Ten quantum particles joined as a tree with five leaves: bounds from springs

Ten distinguishable particles of mass 1 move in the three-dimensional continuum at zero total momentum. They are bonded along 1–2, 1–3, 2–6, 2–10, 3–4, 3–5, 6–7, 7–8, 7–9, and H = Σpᵢ²/2mᵢ + Σ_bonds v(r), with ħ = 1. Bound the ground-state energy E for v = −1/√r and v = r⁴.

Bounds are rounded outwards (lower ones down, upper ones up), and the constants in their formulas in the safe direction. Percentages come from the printed numbers.

If the kinetic energy is at least Σap², with each p conjugate to its bond, then E is at least the sum of the lowest levels e(a) of ap² + v. The naive split divides each particle's 1/2m equally among its bonds. Any springs kr²/2 on the bonds give a split that wastes nothing: if their ground state has ⟨r²⟩ = (3/2)D on a bond, then a = kD²/2 and p = Σₗ⟨rₗ·r⟩pₗ/⟨r²⟩ (optimized Hall–Post). In the tables D, a and e are rounded down in turn, and sums count each bond of a row. For k = 1 the normal modes' z = ω² solve (z − 1)²(z² − 5z + 2)(z² − 5z + 5)(z³ − 6z² + 8z − 1) = 0, and are 0.139, 0.438, 1, 1, 1.38, 1.75, 3.62, 4.11, 4.56, so Σω = ΣD ≈ 11.60.
bonds | naive a | D | a
1–2, 2–6 | 1/4 + 1/6 = 5/12 | 1.23686 | 0.76491
1–3, 6–7 | 1/4 + 1/6 = 5/12 | 1.24441 | 0.77427
2–10 | 1/6 + 1/2 = 2/3 | 1.32434 | 0.87693
3–4, 3–5, 7–8, 7–9 | 1/6 + 1/2 = 2/3 | 1.32791 | 0.88167

For v = −1/√r, scaling gives e(a) ≥ −0.438042/a^(1/3). The best springs obey k ∝ 1/D^(5/4), solved by iteration (0.1 s) and rounded.
bond | naive e | e at k = 1 | tuned k | D | a | e
1–2 (×2) | −0.5865 | −0.47898 | 1 | 1.24249 | 0.77189 | −0.47753
1–3 (×2) | −0.5865 | −0.47704 | 0.98 | 1.26478 | 0.78383 | −0.47509
2–10 | −0.5015 | −0.45765 | 0.83 | 1.44442 | 0.86583 | −0.45960
3–4 (×4) | −0.5015 | −0.45683 | 0.81 | 1.47004 | 0.87521 | −0.45795
Summing over bonds gives E ≥ −4.8535 (naive), −4.19701 (k = 1) and −4.19664 (tuned k). Parabolas α + 0.0197 kr²/2 that touch v lie above it, so envelope theory gives Σα + (3/2)Σω ≤ −5.7545 + 16.3887 × √0.0197, and E ≤ −3.4542. A Gaussian with variances sD has ⟨H⟩ ≤ 4.0972/s − 7.1599/s^(1/4), so E ≤ −4.0746 at s = 3.02. Write it as exp(−ρ²/4s). Any function of this hyperradius ρ sees at most −0.60700∇² − 16.129/√ρ in 27 dimensions, the operator that reproduces those terms, so E ≤ −4.0893. On a tree, a product of two-body ground states has no cross terms, so E ≤ 9 e(1) ≤ −3.9423, as e(1) ≤ −0.438041.
Thus −4.19664 ≤ E ≤ −4.0893. Relative to the best upper bound, the three splits fall short by 19%, 2.6% and 2.6%, and the envelope misses by 16%. Tuning the springs closes under 1% of the gap left at k = 1.

For v = r⁴, scaling gives e(a) ≥ 3.79967 a^(2/3). The best springs obey k ∝ D, solved by iteration (0.1 s) and rounded.
bond | naive e | e at k = 1 | tuned k | D | a | e
1–2 (×2) | 2.119 | 3.17799 | 0.95 | 1.26717 | 0.76271 | 3.17189
1–3 (×2) | 2.119 | 3.20386 | 0.96 | 1.26866 | 0.77255 | 3.19911
2–10 | 2.899 | 3.48114 | 1 | 1.32658 | 0.87990 | 3.48900
3–4 (×4) | 2.899 | 3.49368 | 1 | 1.32891 | 0.88300 | 3.49719
Summing over bonds gives E ≥ 22.971 (naive), 30.21956 (k = 1) and 30.21976 (tuned k). Parabolas α + 3.99 kr²/2 that touch v lie below it, so envelope theory gives Σα + (3/2)Σω ≥ −8.606 + 17.228 × √3.99, and E ≥ 25.806. A Gaussian with variances sD has ⟨H⟩ ≤ 4.3072/s + 228.82 s², so E ≤ 30.601 at s = 0.211. Functions of its hyperradius see at most −0.63811∇² + 0.29224 ρ⁴ in 27 dimensions, so E ≤ 30.531. On a tree, a product of two-body ground states has no cross terms, so E ≤ 9 e(1) ≤ 34.198, as e(1) ≤ 3.79968.
Thus 30.21976 ≤ E ≤ 30.531. Relative to the best upper bound, the three splits fall short by 25%, 1.0% and 1.0%, and the envelope misses by 15%. Tuning the springs closes under 1% of the gap left at k = 1.